Sharing out the kinetic energy in He₂H₃⁶⁺ as a piece of the face-centred cubic lattice

Nuclei 1–5, of charges 1, 2, 2, 1, 1, are fixed at (0,1,0), (0,1,2), (1,0,0), (1,1,1) and (2,2,1), in units of 0.8/√2. An electron in ℝ³, at distances r₁, …, r₅ from them, has H = −½Δ − 1/r₁ − 2/r₂ − 2/r₃ − 1/r₄ − 1/r₅ in atomic units. How well do fragments of fewer than 5 nuclei bound its ground energy E from below?

Bounds are rounded outwards (lower ones down, upper ones up). Gaps, and the percentages of them closed, come from the printed bounds.

The point group is C₁, and no two sites are equivalent. The distances are
site | to 1 | to 2 | to 3 | to 4 | to 5
1 | 0 | 1.13 | 0.8 | 0.8 | 1.39
2 | 1.13 | 0 | 1.39 | 0.8 | 1.39
3 | 0.8 | 1.39 | 0 | 0.8 | 1.39
4 | 0.8 | 0.8 | 0.8 | 0 | 0.8
5 | 1.39 | 1.39 | 1.39 | 0.8 | 0

If H is an average of Hamiltonians with charges on fewer sites, E is at least the average of their ground energies, since H's ground state is a trial state for each of these fragments. Single atoms do best with charge 7 each and the weights 1/7, 2/7, 2/7, 1/7 and 1/7, which gives E ≥ −24.5. For more sites, a search with linear programs picks weights, and charges in steps of 0.5. Beyond pairs it skips some sets of sites, favouring the most spread out. Pairs are certified in spheroidal coordinates, larger fragments by Birman–Schwinger.

With nearest-neighbour pairs:
−½Δ − 2.5/r₁ − 5/r₃ (sites 0.8 apart) ≥ −15.71, weight 2/5
−½Δ − 5/r₂ − 1.5/r₄ (sites 0.8 apart) ≥ −14.40, weight 2/5
−½Δ − 2/r₄ − 5/r₅ (sites 0.8 apart) ≥ −15.05, weight 1/5
The charges add up: (2/5)(2.5) = 1 on {1}; (2/5)(5) = 2 on {2}; (2/5)(5) = 2 on {3}; (2/5)(1.5) + (1/5)(2) = 1 on {4}; (1/5)(5) = 1 on {5}. So E ≥ −(2/5)(15.71) − (2/5)(14.40) − (1/5)(15.05) ≥ −15.06.

With all pairs:
−½Δ − 3/r₁ − 3.5/r₄ (sites 0.8 apart) ≥ −10.44, weight 1/7
−½Δ − 4/r₁ − 4/r₅ (sites 1.39 apart) ≥ −11.16, weight 1/7
−½Δ − 3.5/r₂ − 3.5/r₃ (sites 1.39 apart) ≥ −8.99, weight 4/7
−½Δ − 3.5/r₄ − 3/r₅ (sites 0.8 apart) ≥ −10.44, weight 1/7
The charges add up: (1/7)(3) + (1/7)(4) = 1 on {1}; (4/7)(3.5) = 2 on {2}; (4/7)(3.5) = 2 on {3}; (1/7)(3.5) + (1/7)(3.5) = 1 on {4}; (1/7)(4) + (1/7)(3) = 1 on {5}. So E ≥ −(1/7)(10.44) − (1/7)(11.16) − (4/7)(8.99) − (1/7)(10.44) ≥ −9.72.

With triples:
−½Δ − 2/r₁ − 2.5/r₂ − 2/r₃ (sites 1.13, 0.8, 1.39 apart) ≥ −7.26, weight 3/28
−½Δ − 2.5/r₁ − 3/r₂ − 2.5/r₃ ≥ −9.68, weight 19/140
−½Δ − 2.5/r₁ − 2/r₄ − 2/r₅ (sites 0.8, 1.39, 0.8 apart) ≥ −7.93, weight 5/28
−½Δ − 2/r₂ − 2.5/r₃ − 2/r₄ (sites 1.39, 0.8, 0.8 apart) ≥ −7.93, weight 17/70
−½Δ − 2.5/r₂ − 2.5/r₃ − 2/r₄ ≥ −8.62, weight 11/140
−½Δ − 2.5/r₂ − 2.5/r₃ − 2.5/r₅ (sites 1.39, 1.39, 1.39 apart) ≥ −7.54, weight 9/35
The charges add up: (3/28)(2) + (19/140)(2.5) + (5/28)(2.5) = 1 on {1}; (3/28)(2.5) + (19/140)(3) + (17/70)(2) + (11/140)(2.5) + (9/35)(2.5) = 2 on {2}; (3/28)(2) + (19/140)(2.5) + (17/70)(2.5) + (11/140)(2.5) + (9/35)(2.5) = 2 on {3}; (5/28)(2) + (17/70)(2) + (11/140)(2) = 1 on {4}; (5/28)(2) + (9/35)(2.5) = 1 on {5}. So E ≥ −(3/28)(7.26) − (19/140)(9.68) − (5/28)(7.93) − (17/70)(7.93) − (11/140)(8.62) − (9/35)(7.54) ≥ −8.05.

With quadruples:
−½Δ − 2/r₁ − 2.5/r₂ − 2/r₃ − 1.5/r₅ (sites 1.13, 0.8, 1.39, 1.39, 1.39, 1.39 apart) ≥ −8.45, weight 13/118
−½Δ − 2/r₁ − 2.5/r₂ − 2/r₃ − 2/r₅ ≥ −8.88, weight 18/59
−½Δ − 2/r₁ − 1.5/r₂ − 2/r₄ − 0.5/r₅ (sites 1.13, 0.8, 1.39, 0.8, 1.39, 0.8 apart) ≥ −7.14, weight 1/118
−½Δ − 1.5/r₁ − 1.5/r₃ − 2/r₄ − 0.5/r₅ (sites 0.8, 0.8, 1.39, 0.8, 1.39, 0.8 apart) ≥ −6.60, weight 6/59
−½Δ − 2/r₂ − 2.5/r₃ − 2/r₄ (sites 1.39, 0.8, 0.8 apart) ≥ −7.93, weight 8/59
−½Δ − 2/r₂ − 2/r₃ − 1.5/r₄ − 0.5/r₅ (sites 1.39, 0.8, 1.39, 0.8, 1.39, 0.8 apart) ≥ −6.58, weight 20/59
The charges add up: (13/118)(2) + (18/59)(2) + (1/118)(2) + (6/59)(1.5) = 1 on {1}; (13/118)(2.5) + (18/59)(2.5) + (1/118)(1.5) + (8/59)(2) + (20/59)(2) = 2 on {2}; (13/118)(2) + (18/59)(2) + (6/59)(1.5) + (8/59)(2.5) + (20/59)(2) = 2 on {3}; (1/118)(2) + (6/59)(2) + (8/59)(2) + (20/59)(1.5) = 1 on {4}; (13/118)(1.5) + (18/59)(2) + (1/118)(0.5) + (6/59)(0.5) + (20/59)(0.5) = 1 on {5}. So E ≥ −(13/118)(8.45) − (18/59)(8.88) − (1/118)(7.14) − (6/59)(6.60) − (8/59)(7.93) − (20/59)(6.58) ≥ −7.68.

All 5 nuclei together, with 8 Sturmian shells each, give −7.419 ≤ E ≤ −7.392 in 2.5 s. Gaps are measured from −7.392.
fragments | site sets tried | lower | gap/(−E) | previous gap closed | added time
atoms | 5 | −24.5 | 231% | – | –
nearest-neighbour pairs | 5 | −15.06 | 104% | 55% | 0.6 s
all pairs | 10 | −9.72 | 31% | 70% | 0.2 s
triples | 7 | −8.05 | 8.9% | 72% | 15 s
quadruples | 4 | −7.68 | 3.9% | 56% | 39 s

By weight, the chosen pairs are 1.22 apart, against 1.07 over all 10 pairs. Searching again without one pair takes −9.72 to −11.00 for {2,3}, −9.72 for {1,5}, −9.72 for {1,4} and −9.72 for {4,5}. The pair bound lets each fragment choose its own state, with these uncertified moments:
state | ⟨−½Δ⟩ | ⟨1/r⟩ at 1 | ⟨1/r⟩ at 2 | ⟨1/r⟩ at 3 | ⟨1/r⟩ at 4 | ⟨1/r⟩ at 5
{1,4}, charges 3, 3.5 | 5.75 | 1.94 | – | – | 2.96 | –
{1,5}, charges 4, 4 | 7.20 | 2.29 | – | – | – | 2.29
{2,3}, charges 3.5, 3.5 | 5.39 | – | 2.05 | 2.05 | – | –
{4,5}, charges 3.5, 3 | 5.75 | – | – | – | 2.96 | 1.94
all 5 | 2.4 | 1.39 | 1.30 | 1.57 | 1.76 | 0.924
On average they pay 5.75 of kinetic energy for 15.5 of attraction, where the real state pays 2.4 for 9.8.

The nuclei repel by at least 18.26, so the −15.06 from nearest-neighbour pairs, unlike the atoms' bound, puts this geometry above −2, the energy of He⁺ and 4 distant bare nuclei.